Lower bounds from smaller clusters, for charges (+2, −1, +1, −1) of masses (3, 3, 1.5, 1)

Four point charges move in continuous three-dimensional space, with H = Σ pᵢ²/2mᵢ + Σᵢ<ⱼ qᵢqⱼ/rᵢⱼ and ħ = 1. Particles 1 to 4 have charges +2, −1, +1, −1 and masses 3, 3, 1.5, 1. E is the bottom of the spectrum, at zero total momentum. Labels such as 12 name groups of particles. Bound E by splitting H.

Bounds are rounded outwards (lower ones down, upper ones up). Gaps, and percentages of them, come from the printed numbers.

If H is split into pieces, E is at least the sum of their ground energies. An attraction −g/r with kinetic energy νk²/2, where the momentum k is conjugate to the separation, has the ground energy −g²/(2ν). An isolated pair has ν = 1/mᵢ + 1/mⱼ:
attracting pairs | g | ν | energy alone
12 | 2 | 2/3 | −3
14 | 2 | 4/3 | −1.5
23 | 1 | 1 | −0.5
34 | 1 | 5/3 | −0.3

Drop the repulsions (13, 24) and divide each particle's kinetic energy equally among its attractions. Rounded down, the pairs get ν₁₂ = 1/3; ν₁₄ = 2/3; ν₂₃ = 0.5; ν₃₄ = 5/6, so E ≥ −½[4/(1/3) + 4/(2/3) + 1/0.5 + 1/(5/6)] = −10.600. Better, particle 1 gives all to 12; 2 gives all to 12; 3 gives 0.62 to 23 and 0.38 to 34; 4 gives 0.83 to 14 and 0.17 to 34. Then ν₁₂ = 2/3; ν₁₄ = 0.83; ν₂₃ = 0.4133; ν₃₄ = 0.4233, and E ≥ −½[4/(2/3) + 4/0.83 + 1/0.4133 + 1/0.4233] ≥ −7.801.

At zero total momentum p₁ can be eliminated, and any combination Σcₙpₙ with cⱼ − cᵢ = 1 (and c₁ = 0) is conjugate to the separation of i and j. A semidefinite program picks
k₁₂ = p₂ + 0.542p₃ + 0.351p₄, ν₁₂ = 0.64
k₁₄ = 0.116p₂ + 0.283p₃ + p₄, ν₁₄ = 1.113
k₂₃ = −0.122p₂ + 0.878p₃ + 0.134p₄, ν₂₃ = 0.62
k₃₄ = −0.037p₂ − 0.579p₃ + 0.421p₄, ν₃₄ = 0.726
To three decimals, Σνk² is 0.665p₂² + 0.998p₃² + 1.332p₄² + 0.665p₂·p₃ + 0.665p₂·p₄ + 0.665p₃·p₄, and twice the kinetic energy is 0.667p₂² + p₃² + 1.333p₄² + 0.667p₂·p₃ + 0.667p₂·p₄ + 0.667p₃·p₄. Unrounded, the latter minus the former is positive semidefinite. So E ≥ −½[4/0.64 + 4/1.113 + 1/0.62 + 1/0.726] ≥ −6.418.

A triple can also keep part of a repulsion. Each takes a positive part of the kinetic form, which fixes its three ν (rounded here, with their shares of the isolated values; the rest of each is spent in triples that lack that pair). Its energy is at least inf (hφ)/φ for its Hamiltonian h and any φ > 0 (Barta). Here log φ is a polynomial of 255 terms in compactified distances, and Bernstein expansions verify the infimum. With optimized shares:
124: potential −1.36/r₁₂ − 1.3/r₁₄ + 1/r₂₄, with ν₁₂ = 0.4499 (67%), ν₁₄ = 0.6664 (50%), ν₂₄ = 0.5518 (41%). Its pair 12 alone would have −2.056, and the triple is above −2.1999.
123: potential −0.64/r₁₂ − 1/r₂₃ + 0.98/r₁₃, with ν₁₂ = 0.2165 (32%), ν₂₃ = 0.5281 (53%), ν₁₃ = 0.2787 (28%). Its pair 23 alone would have −0.9468, and the triple is above −0.9553.
134: potential −0.7/r₁₄ − 1/r₃₄ + 1.02/r₁₃, with ν₁₄ = 0.6583 (49%), ν₃₄ = 1.3403 (80%), ν₁₃ = 0.2533 (25%). Its pair 34 alone would have −0.3731, and the triple is above −0.3766.
No attraction goes to 234. So E ≥ −2.1999 − 0.9553 − 0.3766 ≥ −3.532.

From above, 200 correlated Gaussians give E ≤ −3.486, in ball arithmetic. Relative to that energy:
pieces | E ≥ | gap | seconds
pairs, equal shares | −10.600 | 204% | –
pairs, tuned shares | −7.801 | 124% | –
pairs, mixed momenta | −6.418 | 84% | 0.07
triples | −3.532 | 1.3% | 95
Thus −3.532 ≤ E ≤ −3.486, from the row for triples. Triples close 98% of the gap that pairs leave.

The rest is uncertified. The triples' own trial energies add up to −3.512, so up to about 43% of their gap comes from bounding them, and the rest from the splitting. With the repulsions dropped, the best triples would give about −6.30. In the Gaussian state the repulsion is 0.0174 (13) and 0.860 (24), or 30% of the pairs' gap of 2.932. Each triple's mean in that state exceeds its bound. The last column is the loss, relative to |E|, of the best splitting without that triple and its copies.
triple | mean | excess, over all copies | loss without it
124 | −2.1826 | 0.0173 | 32%
123 | −0.9407 | 0.0146 | 17%
134 | −0.3635 | 0.0131 | 13%

The relaxations' optimal ⟨1/r⟩, beside the Gaussian state's:
pairs | coupling | pairs' optimum | triples' optimum | Gaussians
12 | −2 | 3.13 | 2.9 | 2.93
13 | +2 | dropped | 0.20 | 0.00872
14 | −2 | 1.80 | 0.94 | 0.989
23 | −1 | 1.61 | 0.23 | 0.00872
24 | +1 | dropped | 0.78 | 0.860
34 | −1 | 1.38 | 0.28 | 0.00873